Moment hierarchy for the transverse-field Ising antiferromagnet on the hexagonal close-packed lattice, J = (1, 1), h = 2.5

Spins 1/2 with Pauli matrices X, Y, Z sit on the infinite hexagonal close-packed lattice. Its 3D cell has two sites (A1, A2), and A1(1,0,0) is A1 shifted by (1,0,0) cells. Each cell's twelve bonds form two symmetry classes:
class 1, J₁ = 1: A1–A1(1,0,0), A1–A1(0,1,0), A1–A1(1,1,0), A2–A2(1,0,0), A2–A2(0,1,0), A2–A2(1,1,0) (in a layer, making sheets)
class 2, J₂ = 1: A1–A2, A1–A2(−1,0,0), A1–A2(0,1,0), A1–A2(0,0,−1), A1–A2(−1,0,−1), A1–A2(0,1,−1) (between layers, making a connected net)
H = Σ J ZᵢZⱼ − h Σ Xᵢ counts each bond once, with h = 2.5. Bound the ground-state energy per site, e.

Bounds and proved ranges are rounded outwards (lower ends down, upper ends up). Gaps and percentages come from the printed numbers.

Let z₁, z₂ be the means of ⟨ZZ⟩ over each class and x that of ⟨X⟩ over the sites. Then e = 3z₁ + 3z₂ − 2.5 x. Squares give a first bound. Products are symmetrized, so that anticommuting strings cancel, and a string outside H is bounded by ±1.
Call A1 site 0 and A1(1,0,0), A1(−1,0,0), A1(0,1,0), A1(0,−1,0), A1(1,1,0), A1(−1,−1,0), A2, A2(−1,0,0), A2(0,1,0), A2(0,0,−1), A2(−1,0,−1), A2(0,1,−1) sites 1 to 12, with T₁ = Z₀Z₁+Z₀Z₂+Z₀Z₃+Z₀Z₄+Z₀Z₅+Z₀Z₆, T₂ = Z₀Z₇+Z₀Z₈+Z₀Z₉+Z₀Z₁₀+Z₀Z₁₁+Z₀Z₁₂ and T₃ = X₀. For V = −1.71 − 0.15 T₁ − 0.19 T₂ + T₃,
  0 ≤ V² = 2.9241 + 0.513 T₁ + 0.6498 T₂ − 3.42 T₃ + 0.0225 T₁² + 0.057 T₁T₂ − 0.3 T₁T₃ + 0.0361 T₂² − 0.38 T₂T₃ + T₃².
On average T₁ = 6z₁, T₂ = 6z₂, T₃ = x, T₁² ≤ 24 + 12z₁, T₁T₂ ≤ 24 + 12z₂, T₁T₃ = 0, T₂² ≤ 24 + 12z₁, T₂T₃ = 0 and T₃² = 1, so 3.7812 z₁ + 4.5828 z₂ − 3.42 x ≥ −6.6985.
Multiplying by 0.6546 gives e ≥ −4.38484 + R, with the remainder R = 0.52483 z₁ + 0.0001 z₂ − 0.26127 x (rounded away from zero). Since z₁ ≥ −1, z₂ ≥ −1 and x ≤ 1, R ≥ −0.7862. So e ≥ −5.1711.

Any state bounds e from above. These repeat a unit along the given cell vectors, perhaps with commuting or disjoint gates on top, so that interval arithmetic can evaluate them on the infinite lattice.
optimized unit | repeated by | e ≤
four unentangled spins | (1,2,0) (1,0,0) (0,0,1) | −2.7812
four spins with 24 commuting gates exp(−iθSᶻSᶻ), one a bond, in local axes | (1,2,0) (1,0,0) (0,0,1) | −2.8538
one 16-site cluster | (2,0,0) (1,2,1) (1,2,−1) | −2.8140
one 16-site cluster joined by four 4-site gates | (2,0,0) (1,2,1) (1,2,−1) | −2.8355

The matrix ⟨P†Q⟩ over any list of operators is positive semidefinite in every state. A ground state averaged over symmetries keeps its energy, so entries can be equated under translations and 24 point operations, and many vanish or coincide by spin symmetries and time reversal. Optimizing over the remaining entries, or moments, is a semidefinite program, whose dual certificate is verified in interval arithmetic. The list is centred on A1, with 1 included, and reach is the sum of an operator's sites' distances from the centre, in bonds. For example, with A1, A1(1,0,0), A2, A1(−1,0,0) as sites 0 to 3, the matrix's real part includes
P \ Q | Z₀ | Z₁ | Z₂ | Z₃ | iY₀
Z₀ | 1 | z₁ | z₂ | z₁ | x
Z₁ | z₁ | 1 | z₂ | ⟨Z₁Z₃⟩ | 0
Z₂ | z₂ | z₂ | 1 | ⟨Z₂Z₃⟩ | 0
Z₃ | z₁ | ⟨Z₁Z₃⟩ | ⟨Z₂Z₃⟩ | 1 | 0
iY₀ | x | 0 | 0 | 0 | 1

rung | operators added (how many) | moments | e ≥ | relative gap to −2.8538 | uncertified z₁, z₂, x | seconds
1 | X, Y, Z to reach 1 (39); H's own bond strings to reach 1 (12) | 38 | −3.1152 | 9.2% | −0.20, −0.19, 0.77 | <0.1
2 | X, Y, Z to reach 2 (171); H's own bond strings to reach 2 (36) | 212 | −2.9929 | 4.9% | −0.17, −0.19, 0.77 | 0.2
3 | other Pauli strings on bonds to reach 2 (288) | 1200 | −2.9596 | 3.7% | −0.16, −0.17, 0.79 | 3
4 | X, Y, Z to reach 3 (459); H's own bond strings to reach 3 (120) | 2348 | −2.9410 | 3.1% | −0.16, −0.16, 0.80 | 15

Starting from rung 3's −2.9596, each group of operators is either dropped or extended by one shell, and the extensions' gains were used to choose rung 4:
operators | e ≥ if dropped | next reach (how many) | moments | e ≥ if extended
X, Y, Z | −3.0970 | 3 (459) | 1936 | −2.9410
H's own bond strings | −2.9597 | 3 (120) | 1586 | −2.9596
other Pauli strings on bonds | −2.9929 | not run | – | –
Dropping X, Y, Z costs most, 0.1374 or 130% of that rung's gap. Of the extensions that were run, that of X, Y, Z gains most, 0.0186 or 18% of that rung's gap.

Rung 4 raises the −5.1711 worked out above to −2.9410, with a separate certificate that isn't printed. So −2.9410 ≤ e ≤ −2.8538, which is 0.0726 to 0.1598 below the unentangled state's −2.7812. Minimizing and maximizing a mean under rung 3 and e ≤ −2.8538 bounds it too.
symmetry-averaged mean | rung 4, uncertified | best trial state | proved range
z₁ | −0.155 | −0.162 | −0.279 to −0.026
z₂ | −0.161 | −0.162 | −0.304 to −0.045
x | 0.797 | 0.754 | 0.541 to 0.953
ZZ on A1–A2(1,1,0) (2 steps) | 0.184 | not run | −0.017 to 0.670
ZZ on A1–A1(0,0,1) (2 steps) | 0.283 | not run | −0.191 to 0.716
ZZ on A1–A2(2,1,0) (3 steps) | −0.089 | not run | −0.308 to 0.140
ZZ on A1–A1(1,−1,1) (3 steps) | 0.002 | not run | not run

At other values of h, rung 3 and a state with commuting gates, its repeating unit and angles chosen afresh for each row, give these bounds, beside the rung's uncertified means:
h | e ≥ | e ≤ | relative gap | z₁ | z₂ | x | ZZ on A1–A2(1,1,0)
1 | −2.1355 | −2.1267 | 0.41% | −0.31 | −0.31 | 0.29 | 0.43
1.5 | −2.3210 | −2.2899 | 1.4% | −0.27 | −0.27 | 0.46 | 0.38
2 | −2.5976 | −2.5282 | 2.7% | −0.21 | −0.22 | 0.64 | 0.29
3 | −3.3788 | −3.2939 | 2.6% | −0.12 | −0.13 | 0.87 | 0.11
3.5 | −3.8264 | −3.7677 | 1.6% | −0.10 | −0.11 | 0.91 | 0.08
4.5 | −4.7599 | −4.7273 | 0.69% | −0.08 | −0.08 | 0.95 | 0.05